A bulk exciton with Rashba coupling in both bands

In effective atomic units, H = ½p² + 0.75(σ_xp_y − σ_yp_x) + 0.1(τ_xp_y − τ_yp_x) − 1/r describes the relative motion at zero total momentum, with Pauli matrices σ and τ for the two carriers and no exchange. Enclose E, the lowest level with J_z = L_z + (σ_z + τ_z)/2 = 2 and odd parity in z, in the 3D continuum.

Bounds are rounded outwards (lower ones down, upper ones up). Gaps and percentages come from the printed numbers.

Without the attraction, H₀ has the lowest band ½p² − √((0.85p_y)² + (0.85p_x)²). Its minimum is at |p| = 0.85, where the energy is E₀ = −0.85²/2 = −0.36125.

Absorbing the coupling into a matrix gauge field costs at most (0.7225 + 0.7225)/2, so the diamagnetic inequality in z > 0 gives E ≥ −0.125 − 0.7225 = −0.8475. Giving 0.14p² to the attraction puts its lowest level in this sector, n = 3, at −(1/18)/0.28. Then the band of H₀ − 0.14p² starts at −0.85²/1.44 = −289/576. Together, E ≥ −0.7002. From above, the trial function r² e^(−λr) with nℓ, m, spin = 3d, 1, ↑↑ has ⟨H⟩ = 0.5λ² − (1/3)λ, and λ = 0.33 gives E ≤ −0.0555.

To prove E ≥ ε, show that H − ε has no negative eigenvalue. For a share t of the kinetic energy, write H − ε = [t(p² + λ²)/2 − 1/r] + W. The bracket is diagonal in the Sturmians, which are Coulomb functions with the common exponent λ and ⟨1/r⟩ = 1. Its entries are tλn − 1, with n = radial nodes + ℓ + 1, so only the first few are negative. If W ≥ 0, then W ≥ WP(PWP)⁻¹PW for any projector P (Aronszajn), and with P on a few Sturmians that leaves a finite matrix. For one function φ, with w = ⟨s, Wφ⟩ on each Sturmian s, the determinant changes sign, so that one negative eigenvalue is lifted, if ⟨φ, Wφ⟩ + Σw²/(tλn − 1) < 0. Sturmians left out of a table have w = 0.

Take t = 0.25, λ = 1.1 and ε = −0.64. Then the band of H₀ − 0.125p² starts at −0.85²/1.5 = −289/600. That is at least ε + tλ²/2 = −0.48875, so W ≥ 0. For the single Sturmian φ with nℓ, m, spin = 3d, 1, ↑↑,
  Wφ = [2.475/r + 0.035 + 0.75(σ_xp_y − σ_yp_x) + 0.1(τ_xp_y − τ_yp_x)]φ.
The table has each operator's element between s and φ at λ = 1. By scaling, w is their sum with the weights 0.035/1.1 ≈ 0.031818, 0.75 and 0.1, plus 2.475 for s = φ.
s (nℓ, m, spin) | overlap | σ_xp_y − σ_yp_x | τ_xp_y − τ_yp_x | w | tλn − 1 | w²/(tλn − 1)
3d, 1, ↑↑ | 3 | 0 | 0 | 2.570 | −0.175 | −37.74
4d, 1, ↑↑ | −√6/2 | 0 | 0 | −0.03897 | 0.1 | 0.015
4f, 2, ↑↓ | 0 | 0 | −√6 | −0.2449 | 0.1 | 0.5998
4f, 2, ↓↑ | 0 | −√6 | 0 | −1.837 | 0.1 | 33.75
The last column and ⟨φ, Wφ⟩ = 2.570 add up to −0.81 < 0. That lifts the bracket's only negative entry, so E ≥ −0.64.

Now P takes all Sturmians with n ≤ N. The upper bound is Rayleigh–Ritz's in the same shells, with its own λ, and both are checked in interval arithmetic.
N | functions | λ | t | lower | upper | gap/binding | seconds, given λ
3 | 1 | 1.1 | 0.25 | −0.64 | −0.05 | 4.6 | 0.009
4 | 4 | 1.1 | 0.21 | −0.585 | −0.34 | 1.9 | 0.008
5 | 9 | 1.1 | 0.18 | −0.557 | −0.418 | 1.1 | 0.008
7 | 25 | 1.1 | 0.15 | −0.516 | −0.472 | 0.34 | 0.01
9 | 49 | 1.1 | 0.133 | −0.4979 | −0.4861 | 0.091 | 0.02
12 | 100 | 1.1 | 0.127 | −0.49134 | −0.49019 | 0.0089 | 0.03
16 | 196 | 1.1 | 0.127 | −0.490694 | −0.490658 | 2.8e-4 | 0.07
22 | 400 | 1.1 | 0.127 | −0.490675982 | −0.490675848 | 1.0e-6 | 0.4
27 | 625 | 1.1 | 0.12 | −0.4906759217 | −0.4906759204 | 1.0e-8 | 0.5
The binding energy obeys 0.1294259204 ≤ E₀ − E ≤ 0.1294259217, and relative gaps use its lower end. The earlier lower bounds fall short of the best upper one by 276% (diamagnetic inequality), 162% (shared kinetic energy) and 115% (one-function projection).

Perturbation theory from −1/18 adds −1.145 (ℓ = 3) at second order. Its total, −1.201, is below the best lower bound by 549% of the binding energy.

Keeping only the lowest angular momenta, at N = 16 and the same λ, with t searched afresh:
max ℓ | its weight in ψ at N = 27 (uncertified) | lower | upper
2 | 0.1450 | −0.64 | −0.05
3 | 0.2954 | −0.585 | −0.35
4 | 0.2414 | −0.550 | −0.430
5 | 0.1457 | −0.531 | −0.459
6 | 0.0887 | −0.513 | −0.477

The best Ritz function's moments (uncertified), with the first trial's in brackets, are ⟨1/r⟩ ≈ 0.208 (0.110), ⟨r⟩ ≈ 5.56 (10.6), ⟨σ_xp_y − σ_yp_x⟩ ≈ −0.912 (0), ⟨τ_xp_y − τ_yp_x⟩ ≈ −0.899 (0), ⟨σ_z⟩ ≈ 0.0230 (1.00) and ⟨σ·τ⟩ ≈ 0.989 (1.00).

Other levels, bounded the same way:
sector | level | lower | upper | level − E ≥ | ≤
J_z = 0, even mirror parity, even in z | 1 | −1.04546 | −1.04545 | −0.55479 | −0.55477
J_z = 0, odd mirror parity, even in z | 1 | −0.84128 | −0.84127 | −0.35061 | −0.35059
J_z = 1, even in z | 1 | −0.96764 | −0.96763 | −0.47697 | −0.47695

The sector's lowest level of H + g(σ_xp_y − σ_yp_x) is concave in g, and its slope is the mean ⟨σ_xp_y − σ_yp_x⟩. So the chords between lower bounds at ±g and E ≤ −0.4906759204 enclose that mean.
g | lower at g | lower at −g | mean ≥ | ≤
0.2 | −0.6918914311 | −0.3268751675 | −1.01 | −0.81
0.02 | −0.5091018191 | −0.4726243802 | −0.922 | −0.902
0.002 | −0.4925016535 | −0.4888539336 | −0.9129 | −0.9109